Three protons and four neutrons in the 0g9/2 shell with an attraction in J = 1 pairs alone: bounds on the lowest T = 1/2 level

Three protons and four neutrons occupy one j = 9/2 orbit, a finite basis of 20 states. In MeV,
H = −n₁,
where n_J counts the pairs of angular momentum J = 0, …, 9 (isospin 1 for even J, 0 for odd). The lowest level thus has as many J = 1 pairs as its quantum numbers permit. Bound E, the lowest of the 805 levels with isospin T = 1/2 and any total spin I.

After allowing for any numerical error, bounds are rounded outwards (lower ones down, upper ones up). Gaps and percentages come from the printed numbers.

⟨H⟩ depends only on the mean n_J ≥ 0, so minimizing it under any conditions that every state obeys bounds E from below. There are 7·6/2 = 21 pairs, so E ≥ 21·(−1) = −21. Written as a sum over pairs, T² fixes Y = n₀ + n₂ + n₄ + n₆ + n₈ at T(T + 1)/2 + 3·7·5/8 = 27/2. These sum rules give −7.50, at n₀ = 27/2 and n₁ = 15/2.

The square of the rank-k multipole operator (k = 1, …, 9) can't be negative. Recoupled into pairs, it is G_k = 7 + 2 Σ R_k(J) n_J ≥ 0, with R_k(J) = −10(−1)^J{9/2 9/2 J; 9/2 9/2 k} (a 6j symbol). The isovector one (k ≥ 1) is G′_k = 21 + 2 (Σ_(J even) − 3 Σ_(J odd)) R_k(J) n_J ≥ 0. The SO(5) quasi-spin Casimir gives n₀ = [(7 − v)(19 − v)/4 + t(t + 1) − 3/4]/10 at seniority v and reduced isospin t. State counting allows (v, t) = (1, 1/2), (3, 3/2), (3, 1/2), (5, 3/2), (5, 1/2) and (7, 1/2), with n₀ = 27/10, 19/10, 8/5, 1, 7/10 and 0, so n₀ ≤ 27/10.

Of these 19 inequalities the minimum violates eight. Each step imposes the violated one that raises the bound most. Only the closest runners-up are named, and bounds come from the unrounded minima.
1. G′₉ = 21 − (92378 n₀ + 226746 n₁ + 50388 n₂ + 81396 n₃ + 11628 n₄ + 11628 n₅ + 969 n₆ + 513 n₇ + 19 n₈ + 3 n₉)/46189 is −42.8 there. Imposing G′₉ ≥ 0 gives E ≥ −4.28, at n₁ ≈ 4.28, n₈ = 27/2 and n₉ ≈ 3.22. In its place, G₁ (which was −34) would give no gain, G₃ (which was −31) would give no gain and G₅ (which was −26) would give no gain.
2. G₃ = 7 − (6006 n₀ + 4550 n₁ + 2093 n₂ − 555 n₃ − 2429 n₄ − 2709 n₅ − 1120 n₆ + 1568 n₇ + 2940 n₈ − 1764 n₉)/3003 is −10.8 there. Imposing G₃ ≥ 0 gives E ≥ −4.25, at n₁ ≈ 4.24, n₆ ≈ 7.94, n₈ ≈ 5.56 and n₉ ≈ 3.26. In its place, G′₄ (which was −8.4) would give −4.26, G₅ (which was −2.5) would give −4.27 and G′₂ (which was −17) would give −4.28.
3. G′₂ = 21 + (66 n₀ − 174 n₁ + 43 n₂ − 69 n₃ + n₄ + 57 n₅ − 32 n₆ + 96 n₇ − 12 n₈ − 108 n₉)/33 is −22 there. Imposing G′₂ ≥ 0 gives E ≥ −4.14, at n₁ ≈ 4.14, n₄ ≈ 1.94, n₆ ≈ 7.97, n₇ ≈ 3.36 and n₈ ≈ 3.59. In its place, G₅ (which was −0.64) would give −4.24.
4. G₁ = 7 − (198 n₀ + 190 n₁ + 174 n₂ + 150 n₃ + 118 n₄ + 78 n₅ + 30 n₆ − 26 n₇ − 90 n₈ − 162 n₉)/99 is −1.5 there. Imposing G₁ ≥ 0 gives E ≥ −3.91, at n₁ = 43/11, n₄ ≈ 1.93, n₅ = 79/22, n₆ ≈ 4.03 and n₈ ≈ 7.54.
5. G₅ = 7 − (858 n₀ + 338 n₁ − 247 n₂ − 387 n₃ − 17 n₄ + 339 n₅ + 104 n₆ − 376 n₇ + 204 n₈ − 36 n₉)/429 is −3.40 there. Imposing G₅ ≥ 0 gains nothing, but moves the minimum to n₁ = 43/11, n₄ ≈ 1.08, n₅ ≈ 1.72, n₆ ≈ 7.13, n₇ ≈ 1.87 and n₈ ≈ 5.29.
Now all 19 hold, and G′₉ is no longer tight. The linear program's multipliers give a certificate, in which no term after the first is negative in this sector. Using Σ n_J = 21,
H = −43/11 + (5/11) n₀ + (1/4) n₂ + (13/28) n₃ + (13/80) G₃ + (1/16) G′₂ + (3/20) G₁ + (2/11) (Y − 27/2) ≥ −43/11.
Leaving out one group at a time, the linear program falls to −5.04 without the G′_k and to −4.20 without the odd-rank G_k, and can spare seniority or the even-rank G_k.

Trial states in this sector bound E from above. The one of seniority 1, with n_J ≈ 2.70, 0.41, 1.23, 0.95, 2.21, 1.50, 3.19, 2.05, 4.17, 2.59, gives E ≤ −0.40. The best T = 1/2 vector in 1,519 determinants (30 ms), with n_J ≈ 0.10, 2.69, 0.94, 0.92, 2.60, 1.24, 4.40, 1.69, 5.47, 0.96, gives E ≤ −2.69. The best vector's excess of 1.22 MeV over −3.91 comes from the certificate's terms (multiplier times value in the unrounded state), led by (13/28)·0.924 for n₃ (35%), (1/16)·4.05 for G′₂ (21%), (1/4)·0.939 for n₂ (19%), (13/80)·1.42 for G₃ (19%) and (5/11)·0.103 for n₀ (4%).

For O of the form a†a†a† (T1) or a†a†a (T2), the three-body terms of O†O + OO† ≥ 0 cancel, which leaves 49 matrix conditions on the n_J, of size ≤ 10. Another minimum of the linear program violates 23, above all T2 at rank 1/2 and isospin 1/2. That one implies −19 n₀ − 80 n₁ + 40 n₂ + 97 n₃ + 13 n₄ + 53 n₅ + 24 n₆ + 20 n₇ − 20 n₈ + 6 n₉ ≥ 0, where step 5 has −105, and this cut alone gives −3.63. With all 49, a minimum (uncertified) has n_J ≈ 0.00, 3.01, 0.47, 0.75, 2.29, 0.99, 5.72, 2.23, 5.03, 0.52.
conditions | E ≥ | gap | time
sum rules | −7.50 | 211% | <1 ms
linear program | −3.91 | 54% | 2 ms
+ T1 | −3.91 | 54% | 20 ms
+ T2 | −3.01 | 14% | 50 ms
Gaps to the upper bound are shares of the 2.28 MeV of binding below −0.41, the mean energy of all T = 1/2 states. So −3.01 ≤ E ≤ −2.69 MeV, with the lower bound from the T2 row, whose own certificate isn't printed.

For 7 nucleons, each isospin has its own value of Y, and so its own two lower bounds and upper bound:
T | levels | linear program | + T1, T2 | E ≤
1/2 | 805 | −3.91 | −3.01 | −2.69
3/2 | 568 | −3.64 | −2.65 | −1.80
5/2 | 136 | −3.00 | −1.98 | −0.93
7/2 | 10 | 0.00 | 0.00 | 0.01
This proves that T = 1/2 lies lowest, by at least 0.04 MeV.